Choosing moments to bound the energy of a C₁₁H₁₁ anion with one square in the Hubbard model

The neutral parent is C₁₁H₁₁, with the SMILES [CH2]C(=CC=CC=C)C1=CC=C1. Its 11 carbons, numbered in that order, have one π orbital each, and the 11 bonds are 1–2–…–7, 8–9–10–11, 2–8 and 8–11. The Hamiltonian is H = −t Σ hᵢⱼ + U Σ nᵢ↑nᵢ↓, where hᵢⱼ = Σσ (c†ᵢσ cⱼσ + h.c.) hops along a bond. Here t = 1 and U = 4, so energies are in units of t.

E₀ is the lowest energy of this finite lattice model with 12 π electrons. Which of 10 families of constraints raise a lower bound on it most cheaply?

Bounds are rounded outwards (lower ones down, upper ones up). Unless stated otherwise, gaps and percentages come from the printed numbers.

The Hückel levels are ±2.265, ±1.789, ±1.414, ±0.818 and 0 (three times), so 12 free electrons leave an open shell, with four in the three orbitals at 0, at a total of −12.57. With the interaction, the best determinant found, with Sᶻ = 1, gives E₀ ≤ −1.835, and a Lanczos vector of spin 0 over 213,444 determinants gives E₀ ≤ −3.141. Their difference, 1.306, serves as the correlation energy.

A ground state makes the matrix ⟨A†B⟩ positive semidefinite for A, B in any list of operators, and has ⟨A†(Σnᵢ − 12)⟩ = 0, so the least ⟨H⟩ under these conditions is a lower bound. The first list has 1, cᵢσ, nᵢ, nᵢ↑nᵢ↓, cᵢ↑cᵢ↓, the spins Sᵢ and their adjoints. Averaging over spin rotations and the symmetry (9↔11) leaves 341 unknown moments, and the bound is −8.574. No state has the optimal moments found. They make atom 6 empty, single and double with probabilities p₀ = 0.0000, p₁ = 0.9998 and p₂ = 0.0002, for which Cauchy–Schwarz limits √(⟨h₅₆⟩² + ⟨h₆₇⟩²) to √(8p₁)(√p₀ + √p₂) = 0.04, yet they have √(1.105² + 1.618²) = 1.96.

At atom 2 the equations of motion are
  [c₂↑, H] = −c₁↑ − c₃↑ − c₈↑ + 4n₂↓c₂↑,
  [n₂↓c₂↑, H] = 4n₂↓c₂↑ − (n₂↓c₁↑ − S⁻₂c₁↓ + c†₁↓c₂↑c₂↓) − (n₂↓c₃↑ − S⁻₂c₃↓ + c†₃↓c₂↑c₂↓) − (n₂↓c₈↑ − S⁻₂c₈↓ + c†₈↓c₂↑c₂↓).
They suggest some of these 10 candidates, each taken together with adjoints, spin-rotated images and i ↔ j:
- Hubbard operators: nᵢ↓cᵢ↑ on the 11 atoms
- bond hops: c†ᵢσ cⱼσ′ on the 11 bonds
- spin-dressed electrons: Sᶻᵢcⱼ↑ + S⁻ᵢcⱼ↓ on the 11 bonds
- charge-dressed electrons: nᵢcⱼ↑ on the 11 bonds
- pair-dressed holes: c†ⱼ↓cᵢ↑cᵢ↓ on the 11 bonds
- electron triples: cᵢ↑cᵢ↓cⱼ↑ on the 11 bonds
- exchange operators: Sᵢ·Sⱼ on the 11 bonds
- distant charge dressings: nᵢcₖ↑ on the 11 pairs i, k two bonds apart
- distant pairs: cᵢσ cₖσ′ on the 11 pairs i, k two bonds apart
- two-site density matrices: ρ ⪰ 0 on the 11 bonds

Each round tries every candidate left. The table gives the share of the remaining gap that it closes, and in brackets the moments that it adds. Of those that close at least 2% and a third of the round's largest share, the best per added moment is kept. A row ends when its family is kept. We stop after six rounds. Figures for sets whose bounds aren't printed use unrounded values.

candidate | round 1 | round 2 | round 3 | round 4 | round 5 | round 6
Hubbard operators | 75% (137) | 63% (110)
bond hops | 64% (384) | 51% (366) | 7% (366) | 10% (335) | 3% (307) | 3% (296)
spin-dressed electrons | 0% (320) | 33% (293) | 49% (441)
charge-dressed electrons | 40% (320) | 13% (293) | 10% (441) | 10% (673) | 10% (673) | 18% (905)
pair-dressed holes | 41% (302) | 21% (284) | 7% (432) | 17% (662) | 13% (635)
electron triples | 0% (203) | 2% (185) | 0% (185) | 0% (174) | 0.2% (174) | 8% (110)
exchange operators | 0% (187) | 0% (187) | 0% (187) | 0% (187) | 0% (187) | 0% (187)
distant charge dressings | 0% (337) | 0.2% (337) | 11% (454) | 4% (748) | 6% (736) | 9% (994)
distant pairs | 0% (185) | 6% (185) | 3% (166) | 13% (166)
two-site density matrices | 35% (27)

round | added | moments | largest block | seconds for the kept set | E₀ ≥ | gap/correlation energy
1 | two-site density matrices | 368 | 20 | 0.3 | −6.667 | 270%
2 | Hubbard operators | 478 | 20 | 0.3 | −4.443 | 100%
3 | spin-dressed electrons | 919 | 38 | 1.1 | −3.804 | 51%
4 | distant pairs | 1085 | 38 | 1.3 | −3.717 | 44%
5 | pair-dressed holes | 1720 | 56 | 3.1 | −3.645 | 39%
6 | electron triples | 1830 | 56 | 5.0 | −3.607 | 36%

The spin-dressed electrons work together with the two-site density matrices: they raise the bound by under 0.001 in round 1, but by 1.172 in round 2. Once the Hubbard operators are in, the gain from bond hops falls from 1.790 to 0.085. Leaving one family out of the final set multiplies its gap by 1.03 (two-site density matrices), 2.5 (Hubbard operators), 2.2 (spin-dressed electrons), 1.10 (distant pairs), 1.23 (pair-dressed holes) and 1.08 (electron triples).

Here are some uncertified moments of the optima found, beside the symmetry-averaged trial state's. Some spin correlations are left out.

moment | round 1 | round 2 | round 6 | trial state
⟨n₁⟩ | 1.077 | 1.049 | 1.065 | 1.093
⟨n₂⟩ | 1.028 | 1.110 | 1.106 | 1.109
⟨n₃⟩ | 1.047 | 1.100 | 1.116 | 1.210
⟨n₄⟩ | 1.014 | 1.095 | 1.098 | 1.139
⟨n₅⟩ | 1.036 | 1.099 | 1.105 | 1.192
⟨n₆⟩ | 0.993 | 1.066 | 1.064 | 1.091
⟨n₇⟩ | 1.058 | 1.035 | 1.059 | 1.095
⟨n₁↑n₁↓⟩ | 0.098 | 0.085 | 0.105 | 0.137
⟨n₂↑n₂↓⟩ | 0.080 | 0.202 | 0.199 | 0.209
⟨n₃↑n₃↓⟩ | 0.088 | 0.161 | 0.181 | 0.271
⟨n₄↑n₄↓⟩ | 0.075 | 0.166 | 0.177 | 0.223
⟨n₅↑n₅↓⟩ | 0.089 | 0.167 | 0.176 | 0.256
⟨n₆↑n₆↓⟩ | 0.071 | 0.154 | 0.149 | 0.177
⟨n₇↑n₇↓⟩ | 0.102 | 0.085 | 0.114 | 0.147
⟨h₁₂⟩ | 1.058 | 1.101 | 1.013 | 1.085
⟨h₂₃⟩ | 1.185 | 0.949 | 0.910 | 0.907
⟨h₂₈⟩ | 1.061 | 0.886 | 0.880 | 0.719
⟨h₃₄⟩ | 1.226 | 1.111 | 1.087 | 1.108
⟨h₄₅⟩ | 1.284 | 1.079 | 1.088 | 1.117
⟨h₅₆⟩ | 1.350 | 1.071 | 0.965 | 0.898
⟨h₆₇⟩ | 1.305 | 1.229 | 1.194 | 1.265
⟨S₁·S₂⟩ | – | – | −0.309 | −0.330
⟨S₂·S₃⟩ | – | – | −0.196 | −0.153
⟨S₂·S₈⟩ | – | – | −0.181 | −0.131
⟨S₃·S₄⟩ | – | – | −0.300 | −0.247
⟨S₄·S₅⟩ | – | – | −0.300 | −0.261
⟨S₅·S₆⟩ | – | – | −0.249 | −0.173

With the multipliers checked in interval arithmetic, the families kept give −3.607 ≤ E₀ ≤ −3.141. For other values of U, here is the bracket with the first list and Hubbard operators, and the share of it that one more family closes.

U | 1 | 2 | 8 | 16
E₀ ≤ | −9.691 | −7.203 | 2.909 | 12.319
E₀ ≥ | −10.150 | −8.035 | 1.104 | 10.332
bond hops | 1% | 3% | 1% | 0.4%
spin-dressed electrons | 59% | 55% | 50% | 52%
charge-dressed electrons | 7% | 8% | 19% | 36%
pair-dressed holes | 6% | 4% | 2% | 2%
electron triples | 0% | 0% | 0% | 0%
exchange operators | 0% | 0% | 0% | 0%
distant charge dressings | 21% | 17% | 10% | 13%
distant pairs | 0% | 0% | 0% | 0%
two-site density matrices | 0.1% | 0.2% | 25% | 53%